A lower bound from overlapping impurity models for an acyclic C₁₄H₁₆ non-Kekulé diradical in the Hubbard model

The molecule is C₁₄H₁₆, with the SMILES [CH2]C([CH2])=CC(C=C)=C(C=C)C=CC=C. Its 14 carbons, numbered in that order, have one π orbital each, and the 13 bonds are 1–2–3, 4–5–6–7, 8–9–10, 11–12–13–14, 2–4, 5–8 and 8–11. The Hamiltonian is H = −t Σ hᵢⱼ + U Σ nᵢ↑nᵢ↓, where hᵢⱼ = Σσ (c†ᵢσ cⱼσ + h.c.) hops along a bond. Here t = 1 and U = 1.5, so energies are in units of t.

We bound E₀, the lowest energy of this finite lattice model with 14 π electrons, by writing H as small impurity models plus free electrons.

Bounds are rounded outwards (lower ones down, upper ones up, after a tiny safety margin that can shift even round values). Gaps and their percentages come from the printed numbers.

The Hückel levels are ±2.219, ±1.784, ±1.531, ±1.281, ±0.784, ±0.545 and 0 (twice), so 14 free electrons leave an open shell, with two in the two orbitals at 0. The best determinant found, with Sᶻ = 1, gives −11.425 and a matrix-product state of bond dimension 320 gives E₀ ≤ −11.963. The difference, 0.538, serves as the correlation energy.

Let P be the spin-summed density matrix of free electrons at a temperature τ. For τ = 0.3, the best of seven tried for single atoms, the chemical potential is 0.00 and the occupations, each rounded from its full value, are over 1.99, 1.99 (×2), 1.97, 1.86, 1.72, 1.00 (×2), 0.28, 0.14, 0.03, 0.01 (×2) and under 0.01. In P, atom i is tied to just one other orbital, its bath fᵢ ∝ Σ Pᵢⱼcⱼ over j ≠ i. Since 1.5n↑n↓ = 0.75(n − 1)² + 0.75(n − 1), we take from H, for each atom, the two-orbital piece 0.75(nᵢ − 1)² − vΣσ(c†ᵢσfᵢσ + h.c.), with fᵢ normalized. What remains has no interaction, and the lowest energies of all the parts add up to a lower bound, although the fᵢ overlap. A piece's lowest energy is 0.375 − √(0.140625 + 4v²). Below, fᵢ is row i of 100P, rounded and without its smallest entries, for the first of the equivalent atoms; v is tuned; and the slack is the piece's mean in the symmetry-averaged trial state less its bound.

atoms | fᵢ ∝ | v | energy ≥ | slack
1, 3 | 61c₂ − 13c₅ + 7c₇ + 4c₁₁ + 3c₉ | 0.16 | −0.1180 | 0.093
2 | 61c₁ + 61c₃ + 47c₄ − 7c₆ − 7c₈ + 3c₁₀ | 0.82 | −1.3074 | 0.040
4 | 60c₅ + 47c₂ − 20c₇ − 12c₁₁ − 10c₉ + 4c₁₃ | 0.28 | −0.2990 | 0.093
5 | 60c₄ + 47c₆ + 46c₈ − 13c₁ − 13c₃ − 13c₁₀ − 10c₁₂ + 5c₁₄ | 0.41 | −0.5267 | 0.052
6 | 80c₇ + 47c₅ − 8c₁₁ − 7c₂ − 7c₉ | 0.49 | −0.6743 | 0.025
7 | 80c₆ − 20c₄ − 13c₈ + 7c₁ + 7c₃ + 6c₁₀ + 5c₁₂ − 3c₁₄ | 0.28 | −0.2990 | 0.031
8 | 55c₁₁ + 49c₉ + 46c₅ − 13c₇ − 11c₁₃ − 7c₂ | 0.34 | −0.4016 | 0.104
9 | 79c₁₀ + 49c₈ − 11c₁₂ − 10c₄ − 7c₆ + 5c₁₄ + 3c₁ + 3c₃ | 0.7 | −1.0744 | 0.027
10 | 79c₉ − 17c₁₁ − 13c₅ + 6c₇ + 5c₁₃ + 3c₂ | 0.25 | −0.2501 | 0.064
11 | 65c₁₂ + 55c₈ − 22c₁₄ − 17c₁₀ − 12c₄ − 8c₆ + 4c₁ + 4c₃ | 0.42 | −0.5450 | 0.038
12 | 65c₁₁ + 55c₁₃ − 11c₉ − 10c₅ + 5c₇ | 0.3 | −0.3326 | 0.090
13 | 77c₁₄ + 55c₁₂ − 11c₈ + 5c₁₀ + 4c₄ | 0.58 | −0.8442 | 0.028
14 | 77c₁₃ − 22c₁₁ + 5c₅ + 5c₉ − 3c₇ | 0.23 | −0.2185 | 0.066

The 14 pieces add up to at least −7.0088. H's one-body matrix less theirs has eigenvalues e = ±1.3125, ±0.7987, ±0.5276, ±0.3388, ±0.0153, ±0.0016 and 0 (twice), and the remainder is Σ e(n − 1) over those orbitals. With 14 electrons Σ e(n − 1) is at least −5.989, so E₀ ≥ −5.989 − 7.0088 = −12.9978. The 14 pieces' slacks add up to 0.844, which is 82% of the 1.0348 between this and the upper bound.

With P unrounded, τ sets how far the baths reach. A piece can also be a bond with its baths (orthogonalized to it and each other), any one-body terms and tuned shares of U. Each bound is found and verified in about 0.2 s for atoms and 0.8 s for bonds, and gaps are shares of the correlation energy.

τ | neighbours' share of Σ Pᵢⱼ², i ≠ j | E₀ ≥ from 14 atoms | gap | E₀ ≥ from 13 bonds | gap
0.1 | 90% | −13.084 | 208% | −12.381 | 78%
0.2 | 92% | −13.029 | 198% | −12.366 | 75%
0.3 | 94% | −12.988 | 191% | −12.346 | 71%
0.5 | 97% | −13.051 | 202% | −12.319 | 66%
0.7 | 99% | −13.177 | 226% | −12.318 | 66%
1 | 99.5% | −13.316 | 251% | −12.351 | 72%
2 | >99.9% | −13.474 | 281% | −12.423 | 86%

At τ = 0.7, the 15 connected triples with their baths (up to six orbitals, 38 s) give E₀ ≥ −12.138, a gap of 33%. Without baths, the bounds and gaps are −16.287 (804%) for atoms, −14.691 (507%) for bonds, −13.288 (246%) for triples and −12.622 (122%) for connected sets of four. At best, −12.138 ≤ E₀ ≤ −11.963. At other U, the best of those temperatures give:

U | best determinant | E₀ ≤ | τ | E₀ ≥ from atoms | gap | τ | E₀ ≥ from bonds | gap
0.5 | −14.638 | −14.702 | 0.1 | −15.047 | 539% | 0.1 | −14.814 | 175%
1 | −13.011 | −13.262 | 0.2 | −13.950 | 274% | 0.3 | −13.512 | 100%
2 | −9.949 | −10.804 | 0.5 | −12.138 | 156% | 0.7 | −11.228 | 50%
4 | −6.041 | −7.412 | 1 | −9.339 | 141% | 1 | −7.958 | 40%
8 | −3.191 | −4.248 | 2 | −5.922 | 158% | 2 | −4.681 | 41%